A renormalized lower bound for the spin-1 XXZ chain with single-ion anisotropy and a field along z

Each site n ∈ ℤ has a spin Sₙ of length 1 (ħ = 1), and

H = Σₙ [SˣₙSˣₙ₊₁ + SʸₙSʸₙ₊₁ + 0.5 SᶻₙSᶻₙ₊₁ + 2 (Sᶻₙ)² − 1.5 Sᶻₙ].

Bound the ground-state energy per site, e, by consistent marginals that a matrix-product tensor compresses.

Bounds are rounded outwards (lower ones down, upper ones up). Gaps come from the printed numbers.

Turning every second spin by π about z makes the summand −SˣₙSˣₙ₊₁ − SʸₙSʸₙ₊₁ + 0.5 SᶻₙSᶻₙ₊₁ + 2 (Sᶻₙ)² − 1.5 Sᶻₙ, and all below is in that frame. Take the matrix-product state with A(+) = [[−6, −4], [4, 0]], A(0) = [[9, −2], [2, 4]] and A(−) = [[−2, 2], [−2, 1]]. On the entries 11, 12, 22 of a symmetric M, its transfer map M → ΣAMAᵀ is [[121, 4, 24], [−2, 10, −6], [24, 12, 17]], with leading eigenvalue 126.09. Contracting with the left and right fixed points [[0.822, 0.023], [0.023, 0.178]] and [[0.822, −0.023], [−0.023, 0.178]] (shown rounded) gives ⟨SˣₙSˣₙ₊₁⟩ = 0.6104, ⟨SʸₙSʸₙ₊₁⟩ = 0.2736, ⟨SᶻₙSᶻₙ₊₁⟩ = −0.0216, ⟨(Sᶻₙ)²⟩ = 0.3530 and ⟨Sᶻₙ⟩ = 0.2575, so e ≤ −0.5750. Bond dimension χ = 48 gives e ≤ −0.6084. The best product state found has −0.4181, which puts the correlation energy at about 0.1903. Gaps to −0.6084, in brackets below, are fractions of that.

Minimizing the energy over density matrices of a window whose left and right marginals agree gives e ≥ −0.851 on 2 sites (127%), −0.717 on 3 (57%), −0.684 on 4 (40%) and −0.655 on 5 (24%), the last in 1 s.

Beyond four sites, keep only ω = (1⊗W⊗1)ρ(1⊗W⊗1)ᵀ, of side 9χ², where W sends the inner spins to the product of their matrices: ++ → [[20, 24], [−24, −16]], +0 → [[−62, −4], [36, −8]], +− → [[20, −16], [−8, 8]], 0+ → [[−62, −36], [4, −8]], 00 → [[77, −26], [26, 12]], 0− → [[−14, 16], [−12, 8]], −+ → [[20, 8], [16, 8]], −0 → [[−14, 12], [−16, 8]], −− → [[0, −2], [2, −3]], and so on. If R and L multiply in one more spin's matrix on the right and on the left, the next length's ω′ ⪰ 0 has tr_right ω′ = (1⊗R)ω(1⊗R)ᵀ and tr_left ω′ = (L⊗1)ω(L⊗1)ᵀ. The state is also averaged over the rotation by π about z, which the four-site ρ must respect. The true state meets all these conditions whatever the tensor, so each entry below is a lower bound on e. A column ends when it stalls, closes the gap or grows costly.

sites | side of ρ | the tensor above | a χ = 3 tensor with energy −0.6010
6 | 729 | −0.638 (16%), 0.1 s | −0.635 (14%), 1 s
8 | 6561 | −0.630 (11%), 0.2 s | −0.626 (9.2%), 3 s
12 | 3¹² | −0.625 (8.7%), 0.3 s | −0.6176 (4.8%), 5 s
16 | 3¹⁶ | −0.624 (8.2%), 0.6 s | −0.6156 (3.8%), 9 s
24 | 3²⁴ | −0.624 (8.2%), 1 s | −0.6146 (3.3%), 17 s
32 | 3³² | −0.624 (8.2%), 1 s | not run

Compression leaves a gap of 0.0062 at best in this table, 7.5 times smaller than the 0.0466 of five full sites. A random χ = 2 tensor gives −0.652 (23%) on 12 sites. Altogether −0.6146 ≤ e ≤ −0.6084. The lower bound comes from the table's entry for 24 sites and χ = 3, and the upper from the state with χ = 48, by separate certificates that are not printed.

uncertified mean, in the turned frame | optimum on 24 sites, χ = 3 | a trial state of large χ
SˣₙSˣₙ₊₁ | 0.4663 | 0.4656
SʸₙSʸₙ₊₁ | 0.4573 | 0.4524
SᶻₙSᶻₙ₊₁ | −0.0554 | −0.0524
(Sᶻₙ)² | 0.3357 | 0.3360
Sᶻₙ | 0.2231 | 0.2241